Delsarte–Yudin and Cohn–Woo three-point bounds for 13 axes on ℝP² with the Gaussian core exp(−10r²)

N = 13 undirected axes in ℝ³ act as classical particles. Two at an angle θ have the distance r = sin θ. The energy E sums exp(−10r²) over all 78 pairs, and E₀ is its minimum.

Bounds are rounded outwards (lower ones down, upper ones up). The percentages that pairs and triples leave or close come from the printed bounds, and shares of the slack are rounded so that they add up.

With t = cos²θ, a pair has f(t) = exp(10t − 10). The zonal polynomials of ℝP² are P₁ = (3t − 1)/2, P₂ = (35t² − 30t + 3)/8, P₃ = (231t³ − 315t² + 105t − 5)/16, P₄ = (6435t⁴ − 12012t³ + 6930t² − 1260t + 35)/128, … By the addition theorem, each structure factor S_k = 1 + (2/13) Σ_pairs P_k(t) is a sum of squares. For h = Σ c_k P_k,
E = 84.5 c₀ − 6.5 h(1) + Σ_pairs (f − h) + 6.5 Σ_(k≥1) c_k S_k,
so E₀ ≥ 84.5 c₀ − 6.5 h(1) if h ≤ f and c₁, c₂, … ≥ 0.

Where should h touch f? The uniform moments are ⟨t^j⟩ = 1/3, 1/5, 1/7, 1/9, … If S₁ to S_m vanished, a particle's 12 partners would have Σ t^j = 13⟨t^j⟩ − 1 = 10/3, 8/5, 6/7, 4/9, … up to j = m. Rule m, the Gauss or Radau quadrature for these sums, puts w partners at each root t of a polynomial. As f's derivatives are nonnegative, its Hermite interpolant there is an h ≤ f. Each has c_k ≥ 0, and proves E₀ ≥ 6.5 Σ w f. The last column is the rule's own 1 + Σ w P_(m+1)(t), which no real configuration can make negative. All entries are calculated from the unrounded t and w.
m | polynomial | t (w) | f(t) | lower bound | S_(m+1)
1 | 18t − 5 | 5/18 (12) | 0.0007302 | 0.056 | −2.9
2 | t(25t − 12) | 0 (5.06), 12/25 (6.94) | 4.540×10⁻⁵, 0.005517 | 0.250 | −1.3
3 | 245t² − 150t + 9 | 0.067 (6.71), 0.545 (5.29) | 8.910×10⁻⁵, 0.01055 | 0.3664 | 1.1
At m = 4, the rule has a root outside (0, 1). Rule 3 has S₅ = 3.8, S₆ = −1.4, S₇ = 0.95, S₈ = 1.0, S₉ = 1.9. Imposing S_k ≥ 0 up to k = 16 gives 0.3807.

For an explicit h of degree 3, round the nodes to 0.05, 0.05, 0.55, 0.55 (doubled where h is tangent). Calculated unrounded and shown to 6 decimals, f's divided differences are
order 0: 0.000075, 0.000075, 0.011109, 0.011109
order 1: 0.000749, 0.022068, 0.11109
order 2: 0.04264, 0.178043
order 3: 0.270808
h = 0.000075 + 0.000749(t − 0.05) + 0.04264(t − 0.05)² + 0.270808(t − 0.05)²(t − 0.55)
= −0.000228 + 0.012056t − 0.133385t² + 0.270808t³
= 0.0158 + 0.060773 P₁ + 0.053919 P₂ + 0.018757 P₃.
Here f − h = (t − 0.05)²(t − 0.55)² f⁽⁴⁾(ξ)/24 ≥ 0, h(1) = 0.14925 and E₀ ≥ 0.364.

Could real particles follow rule 3? Call its shells A, B. The polynomials ℓ_a = Σ ℓ_ak P_k that are 1 on shell a and 0 on the others are 0.443 − 1.3965 P₁, 0.557 + 1.3965 P₁. Sums of their products would be uniform averages, so a pair in shell c, at t, would carry 13 Σ ℓ_ak ℓ_bk P_k(t)/n_k − ℓ_a(1)δ_bc − ℓ_b(1)δ_ac triangles with the other sides a and b, where n_k = 1, 5 counts harmonics. The table uses the unrounded t and ℓ.
ab on c | Gram determinant (best signs) | count
AA on A | 0.833 | 2.436
AB on A | 0.42 | 3.277
BB on A | 0.126 | 2.011
AA on B | 0.42 | 4.16
AB on B | 0.126 | 2.553
BB on B | 0.17 | 1.735
The counts aren't all integers.

For three distinct particles x, y, z let u = x·y, v = x·z, p = y·z − uv and q = (1 − u²)(1 − v²). The zonal polynomials of the azimuths about x become Q₀ = 1, Q₁ = p, Q₂ = 2p² − q, Q₃ = 4p³ − 3pq, Q₄ = 8p⁴ − 8p²q + q², Q₅ = 16p⁵ − 20p³q + 5pq², … Averaged over triples, for i, j of the parity of k, M_k[i, j] = 11⟨u^i v^j Q_k⟩ + ⟨u^(i+j) (1 − u²)^k⟩ is positive semidefinite, by the same addition theorem, and the Gram determinant requires q ≥ p². A semidefinite program adds this up to total degree D, and interval arithmetic verifies its bound.
D | moments | nearest shells t (w) with w > 0.06, uncertified | lower bound | seconds
12 | 33 | 0.03 (3.4), 0.08 (1.5), 0.17 (2.1), 0.55 (5) | no gain | 0.5
16 | 63 | 0.01 (2.5), 0.1 (3.9), 0.3 (0.7), 0.54 (3.7), 0.6 (1.1) | 0.3919 | 0.7
20 | 107 | …, 0.05 (3.5), 0.18 (2.1), 0.38 (0.7), 0.56 (4.2), 0.64 (0.2) | 0.4034 | 3.3
24 | 168 | 0.02 (3.4), 0.11 (2.6), 0.27 (1.3), 0.54 (2.7), 0.59 (1.9) | 0.4061 | 32

The best of 1000 numerical descents has, numerically, the point group D2h and 5 kinds of site (4 + 4 + 2 + 2 + 1), with t from 0 to 0.638. Its verified energy gives 0.4061 ≤ E₀ ≤ 0.4213. Pairs alone leave 9.6% of the upper bound. Triples close 0% of that at D = 12, 27.6% at D = 16, 55.9% at D = 20 and 62.6% at D = 24, leaving 3.6%.

At D = 20 the gain over pairs (uncertified) falls to 39% without M₁, 38% without M₂, 40% without M₃, 59% without M₄ and 74% without M₅. It stays above 95% without any one of q ≥ p² and M₀. These tests don't cover the other constraints. At D = 24, S₁ to S₇ are 0.0045, 0.014, 0.0078, 1.4, 2.5, 0.29, 0.29 in the relaxed optimum and 0.010, 0.013, 0.0063, 1.5, 2.4, 0.15, 0.46 in the trial. On the trial, the certificate's slack comes from M₁ (22%), penalized triangles (21%), M₅ (13%), M₄ (12%), M₆ (11%), M₃ (9%), M₂ (8%) and smaller terms (4%).